Adsorbed layer on the checkerboard lattice, with a hard core, V₂, V₂′, V₃ and V₅

The infinite checkerboard lattice consists of the integer points (x, y) with x + y odd, with metric R² = x² + y². Only symmetries that also keep the grid of points with x and y both even count. Each site has an occupation n = 0 or 1, and H = Σ V nᵢnⱼ, counting each pair once, with couplings labelled by symmetry class. No two particles may form a pair of class 1. The particles model adatoms on the bridge sites of an fcc(100) face, ignoring any lower symmetry of the substrate.

class | R² | example | pairs per site
1 | 2 | (1,0) to (0,1) | 2
2 | 4 | (−1,0) to (1,0) | 1
2′ | 4 | (0,1) to (2,1) | 1
3 | 8 | (−1,0) to (1,2) | 2
5 | 16 | (−3,0) to (1,0) | 1

Bound the least energy per site E₀ at each coverage θ from 0 to close packing, for (V₂, V₂′, V₃, V₅) = (5, 4, 2, −1), (4, 2, 1, −2), (20, 9, 3, −1) and (12, −8, 10, 3).

With spatial averages θ = ⟨n⟩ and P = ⟨nᵢnⱼ⟩, the energy per site is E = V₂P₂ + V₂′P₂′ + 2V₃P₃ + V₅P₅. An inequality that holds in every state of a small cluster can be averaged over all the cluster's symmetry images. That makes it a linear constraint on these moments in any configuration, periodic or not. Below, a, b, c, … are the values on a cluster's sites, in order, and brackets give the classes of their pairs. Coexisting domains of two structures attain the chord between their points (θ, E). Kanamori's method proves a chord to be E₀ by writing E minus the chord as a sum of nonnegative terms.

For (5, 4, 2, −1), E = 5P₂ + 4P₂′ + 4P₃ − P₅. A search of periodic cells suggests these structures, with moments (θ, P₂, P₂′, P₃, P₅):
I: the empty lattice; (0, 0, 0, 0, 0); E = 0
II: particles only at (1,0), with periods (4,0), (0,4) (8-site 2×2 cell); (1/8, 0, 0, 0, 1/8); E = −1/8
III: particles only where 3x − y ≡ 1 mod 12 (12-site cell); (1/6, 0, 0, 0, 1/12); E = −1/12
IV: particles only where 2x − y ≡ 0 mod 5 (10-site √5×√5 cell); (1/5, 0, 0, 0, 0); E = 0
V: particles only where y ≡ 0 mod 3 (6-site cell); (1/3, 1/6, 1/6, 0, 1/6); E = 4/3
VI: particles only where x ≡ 1 mod 2 (2-site cell); (1/2, 1/2, 1/2, 1/2, 1/2); E = 6

On the pair a (−3,0), b (1,0) [in class 5], L₁ = ⟨b(1−a)⟩ = θ − P₅ ≥ 0.
Chord I–II is exact, as E + θ = L₁ + 5P₂ + 4P₂′ + 4P₃ ≥ 0.
On the 10-site cluster a (0,−1), b (2,−1), c (−1,0), d (1,0), e (3,0), f (0,1), g (2,1), k (−1,2), l (1,2), m (0,3), add these lines, whose means follow the arrows:
  e + m − (b + d + f + g + k + l) → −4θ
  2(af + cd) + bg + kl → 6P₂
  ab + ck + dl + fg → 4P₂′
  ag + bf + cl + dk → 4P₃
  −2(am + ce) → −4P₅
  bl + gk − (dm + ef) → 0, in a further class 4, with R² = 10
  bk − em → 0, in a further class 6, with R² = 18
Over 103 allowed states the least sum is −1, so L₂ = 1 − 4θ + 6P₂ + 4P₂′ + 4P₃ − 4P₅ ≥ 0.
Chord II–III is exact, as E − (θ − 1/4) = (1/4)L₂ + (7/2)P₂ + 3P₂′ + 3P₃ ≥ 0.
On a (0,−1), b (2,−1), c (−1,0), d (1,0), e (3,0), f (0,1), g (2,1), k (1,2), add:
  c + e − 2(a + b + d + f + g + k) → −10θ
  3(af + bg) + cd + de → 8P₂
  2(ab + dk + fg) → 6P₂′
  2(ag + bf) + ck + ek → 6P₃
  −4ce → −4P₅
  2(ak + bk) − (ae + bc + cg + ef) → 0, in class 4
Over 42 allowed states the least sum is −2, so L₃ = 1 − 5θ + 4P₂ + 3P₂′ + 3P₃ − 2P₅ ≥ 0.
Chord III–IV is exact, as E − ((5/2)θ − 1/2) = (1/2)L₃ + 3P₂ + (5/2)P₂′ + (5/2)P₃ ≥ 0.
On the centred square a (0,−1), b (2,−1), c (1,0), d (0,1), e (2,1) [ac, bc, cd, ce excluded; ad, be in class 2; ab, de in 2′; ae, bd in 3], the integer N = a+b+c+d+e has ⟨N⟩ = 5θ and ⟨N²⟩ = 5θ + 4P₂ + 4P₂′ + 4P₃, so (N−1)(N−2) ≥ 0 gives L₄ = 1 − 5θ + 2P₂ + 2P₂′ + 2P₃ ≥ 0.
On a (0,−1), b (−1,0), c (1,0), d (3,0), e (0,1), f (2,1), g (1,2), add:
  d − (a + b + c + e + f + g) → −5θ
  2ae + bc → 3P₂
  cg + ef → 2P₂′
  af + bg → 2P₃
  −bd → −P₅
  ag + bf − (ad + de) → 0, in class 4
Over 29 allowed states the least sum is −1, so L₅ = 1 − 5θ + 3P₂ + 2P₂′ + 2P₃ − P₅ ≥ 0.
Chord IV–V is exact, as E − (10θ − 2) = L₄ + L₅ ≥ 0.
On (−1,0), (1,0), (1,2) [ab in 2; bc in 2′; ac in 3], (a−b+c)(a−b+c−1) ≥ 0 gives L₆ = θ − P₂ − P₂′ + P₃ ≥ 0.
On the square a (1,0), b (0,1), c (2,1), d (1,2) [ab, ac, bd, cd excluded; ad, bc in 2′], N = a+b+c+d has ⟨N⟩ = 4θ and ⟨N²⟩ = 4θ + 4P₂′, so (N−1)(N−2) ≥ 0 gives L₇ = 1 − 4θ + 2P₂′ ≥ 0.
On the square a (0,−1), b (−1,0), c (1,0), d (0,1) [ab, ac, bd, cd excluded; ad, bc in 2], N = a+b+c+d has ⟨N⟩ = 4θ and ⟨N²⟩ = 4θ + 4P₂, so (N−1)(N−2) ≥ 0 gives L₈ = 1 − 4θ + 2P₂ ≥ 0.
On a (−1,0), b (3,0), c (0,1), d (2,1), e (1,2) [ac, bd, ce, de excluded; cd in 2′; ae, be in 3; ab in 5], ⟨(1−b)(1−c)(1−d)(1−e) + a(1−b)(1−d) + (1−a)(1−c)(1−d)(1−e) + b(1−a)(1−c)⟩ = 2 − 6θ + 2P₂′ + 2P₃ − 2P₅, so L₉ = 1 − 3θ + P₂′ + P₃ − P₅ ≥ 0.
Chord V–VI is exact, as E − (28θ − 8) = 3L₆ + 3L₇ + 4L₈ + L₉ ≥ 0.
On (0,1), (2,1) [in class 2′], L₁₀ = ⟨b(1−a)⟩ = θ − P₂′ ≥ 0.
Also 1/2 − θ = (1/2)L₇ + L₁₀, so VI is close-packed.

So at chemical potential μ the ground state has θ = 1/8 for −1 < μ < 1, θ = 1/6 for 1 < μ < 5/2, θ = 1/5 for 5/2 < μ < 10 and θ = 1/3 for 10 < μ < 28. A linear program at fixed θ also bounds E₀, starting from the range that the one-site moment leaves each term alone (Fréchet's inequalities). The table gives its bound at the θ of II, III, IV, V and VI as larger clusters are admitted, and the worst gap there, relative to |E| = 6 of VI.

θ | 1/8 | 1/6 | 1/5 | 1/3 | 1/2 | gap
each term alone (Fréchet) | −1/8 | −1/6 | −1/5 | −1/3 | −1/2 | 108%
plus L on ≤ 3 sites | −1/8 | −1/6 | −1/5 | −1/3 | −1/2 | 108%
plus L on ≤ 4 sites | −1/8 | −1/6 | −1/5 | 7/6 | 6 | 3.3%
plus L on ≤ 5 sites | −1/8 | −1/6 | −1/5 | 4/3 | 6 | 3.3%
plus L on ≤ 7 sites | −1/8 | −1/6 | 0 | 4/3 | 6 | 1.4%
plus L on ≤ 8 sites | −1/8 | −1/12 | 0 | 4/3 | 6 | 0
plus L on ≤ 10 sites | −1/8 | −1/12 | 0 | 4/3 | 6 | 0

For (4, 2, 1, −2), E = 4P₂ + 2P₂′ + 2P₃ − 2P₅. The candidates are:
I: θ = 0, E = 0
II: θ = 1/8, E = −1/4
VII: particles only at (1,0), with periods (2,2), (2,−2) (4-site √2×√2 cell); (1/4, 0, 0, 1/4, 1/4); E = 0
V: θ = 1/3, E = 2/3
VI: θ = 1/2, E = 3

Chord I–II is exact, as E + 2θ = 2L₁ + 4P₂ + 2P₂′ + 2P₃ ≥ 0.
Chord II–VII is exact, as E − (2θ − 1/2) = (1/2)L₂ + P₂ ≥ 0.
On a (0,−1), b (−1,0), c (1,0), d (3,0), e (0,1), f (2,1) [ab, ac, be, ce, cf, df excluded; ae, cd in 2; ef in 2′; af in 3; bd in 5], L₁₁ = ⟨aef + (1−a)(1−c)(1−d)(1−e)(1−f) + d(1−a)(1−b)(1−e)⟩ = 1 − 4θ + 2P₂ + P₂′ + P₃ − P₅ ≥ 0.
Chord VII–V is exact, as E − (8θ − 2) = 2L₁₁ ≥ 0.
Chord V–VI is exact, as E − (14θ − 4) = 2L₈ + 2L₉ ≥ 0.
So θ = 1/8 for −2 < μ < 2, θ = 1/4 for 2 < μ < 8 and θ = 1/3 for 8 < μ < 14. At θ = 1/2 the linear program's bound, with Fréchet's inequalities always kept, drops from 3 to 2 without L₈. No other single L matters there.

For (20, 9, 3, −1), E = 20P₂ + 9P₂′ + 6P₃ − P₅. The candidates are:
I: θ = 0, E = 0
II: θ = 1/8, E = −1/8
III: θ = 1/6, E = −1/12
IV: θ = 1/5, E = 0
VIII: particles only where 3x + y ≡ 1 mod 8 (8-site cell); (1/4, 0, 0, 1/8, 0); E = 3/4
V: θ = 1/3, E = 14/3
VI: θ = 1/2, E = 17

Chord I–II is exact, as E + θ = L₁ + 20P₂ + 9P₂′ + 6P₃ ≥ 0.
Chord II–III is exact, as E − (θ − 1/4) = (1/4)L₂ + (37/2)P₂ + 8P₂′ + 5P₃ ≥ 0.
Chord III–IV is exact, as E − ((5/2)θ − 1/2) = (1/2)L₃ + 18P₂ + (15/2)P₂′ + (9/2)P₃ ≥ 0.
Chord IV–VIII is exact, as E − (15θ − 3) = 2L₄ + L₅ + 13P₂ + 3P₂′ ≥ 0.
Chord VIII–V is exact, as E − (47θ − 11) = 2L₄ + L₅ + (3/2)L₇ + (13/2)L₈ ≥ 0.
Chord V–VI is exact, as E − (74θ − 20) = 5L₆ + (13/2)L₇ + (25/2)L₈ + L₉ ≥ 0.
So θ = 1/8 for −1 < μ < 1, θ = 1/6 for 1 < μ < 5/2, θ = 1/5 for 5/2 < μ < 15, θ = 1/4 for 15 < μ < 47 and θ = 1/3 for 47 < μ < 74. At θ = 1/2 the linear program's bound drops from 17 to 29/2 without L₆, 13 without L₇ and 15/2 without L₈. No other single L matters there.

For (12, −8, 10, 3), E = 12P₂ − 8P₂′ + 20P₃ + 3P₅. The candidates are:
I: θ = 0, E = 0
IX: particles only where y ≡ 1 mod 6 (6-site cell); (1/6, 0, 1/6, 0, 0); E = −4/3
X: particles only at (0,1), (2,1), (4,1), (−1,4), with periods (6,0), (0,6) (18-site 3×3 cell); (2/9, 0, 1/6, 0, 0); E = −4/3
XI: particles only where y ≡ 1 mod 4 (4-site cell); (1/4, 0, 1/4, 0, 1/4); E = −5/4
XII: particles only at (0,−1), (3,0), (0,1), (3,2), (3,4), with periods (6,0), (0,6) (18-site 3×3 cell); (5/18, 1/18, 1/6, 0, 1/18); E = −1/2
V: θ = 1/3, E = 7/6
XIII: particles only where y ≡ 0, 3, 5 mod 8 (8-site cell); (3/8, 1/4, 1/4, 1/8, 1/8); E = 31/8
VI: θ = 1/2, E = 27/2

Chord I–IX is exact, as E + 8θ = 8L₁₀ + 12P₂ + 20P₃ + 3P₅ ≥ 0.
On the sites of L₂, add:
  b + k − (e + m) → 0
  −(dl + fg) − 2(ab + ck) → −6P₂′
  bf + dk + el + gm → 4P₃
  am + ce → 2P₅
  em − bk → 0, in class 6
Over 103 allowed states the least sum is −1, so L₁₂ = 1 − 6P₂′ + 4P₃ + 2P₅ ≥ 0.
Chord IX–X is exact, as E + 4/3 = (4/3)L₁₂ + 12P₂ + (44/3)P₃ + (1/3)P₅ ≥ 0.
On a (0,−1), b (−1,0), c (1,0), d (3,0), e (0,1), f (2,1) [ab, ac, be, ce, cf, df excluded; bc, cd in 2; ef in 2′; af in 3; ad, de in 4; bd in 5], L₁₃ = ⟨e(1−d)(1−f) + bcd + f(1−b)(1−e) + (1−a)(1−b)(1−c)(1−d)(1−f)⟩ = 1 − 3θ + 2P₂ − 2P₂′ + P₃ + P₅ ≥ 0.
Chord X–XI is exact, as E − (3θ − 2) = L₁₂ + L₁₃ + 10P₂ + 15P₃ ≥ 0.
On the sites of L₅, add:
  e − (a + b + d) → −2θ
  −cg − 2ef → −3P₂′
  af + bg + dg → 3P₃
  bd → P₅
  ad − de → 0, in class 4
Over 29 allowed states the least sum is −1, so L₁₄ = 1 − 2θ − 3P₂′ + 3P₃ + P₅ ≥ 0.
Chord XI–XII is exact, as E − (27θ − 8) = 5L₈ + L₁₃ + 2L₁₄ + 13P₃ ≥ 0.
On a (−1,−2), b (0,−1), c (−3,0), d (1,0), e (2,1), f (0,3), add:
  −(a + b + d + e) → −4θ
  ac + ad + be + ef → 4P₃
  bf + cd → 2P₅
  ae − cf → 0, in class 6
Over 32 allowed states the least sum is −1, so L₁₅ = 1 − 4θ + 4P₃ + 2P₅ ≥ 0.
Chord XII–V is exact, as E − (30θ − 53/6) = 6L₈ + (8/3)L₁₄ + (1/6)L₁₅ + (34/3)P₃ ≥ 0.
Chord V–XIII is exact, as E − (65θ − 41/2) = 11L₆ + 6L₇ + (23/2)L₈ + 3L₁₄ ≥ 0.
On (−1,0), (1,0), (3,0) [ab, bc in 2; ac in 5], (a−b+c)(a−b+c−1) ≥ 0 gives L₁₆ = θ − 2P₂ + P₅ ≥ 0.
Chord XIII–VI is exact, as E − (77θ − 25) = 20L₆ + 6L₇ + 19L₈ + 3L₁₆ ≥ 0.
So θ = 1/6 for −8 < μ < 0, θ = 2/9 for 0 < μ < 3, θ = 1/4 for 3 < μ < 27, θ = 5/18 for 27 < μ < 30, θ = 1/3 for 30 < μ < 65 and θ = 3/8 for 65 < μ < 77. At θ = 1/2 the linear program's bound drops from 27/2 to 73/8 without L₈ and 12 without L₁₆. No other single L matters there.

The searches whose results were kept took 0.5 s.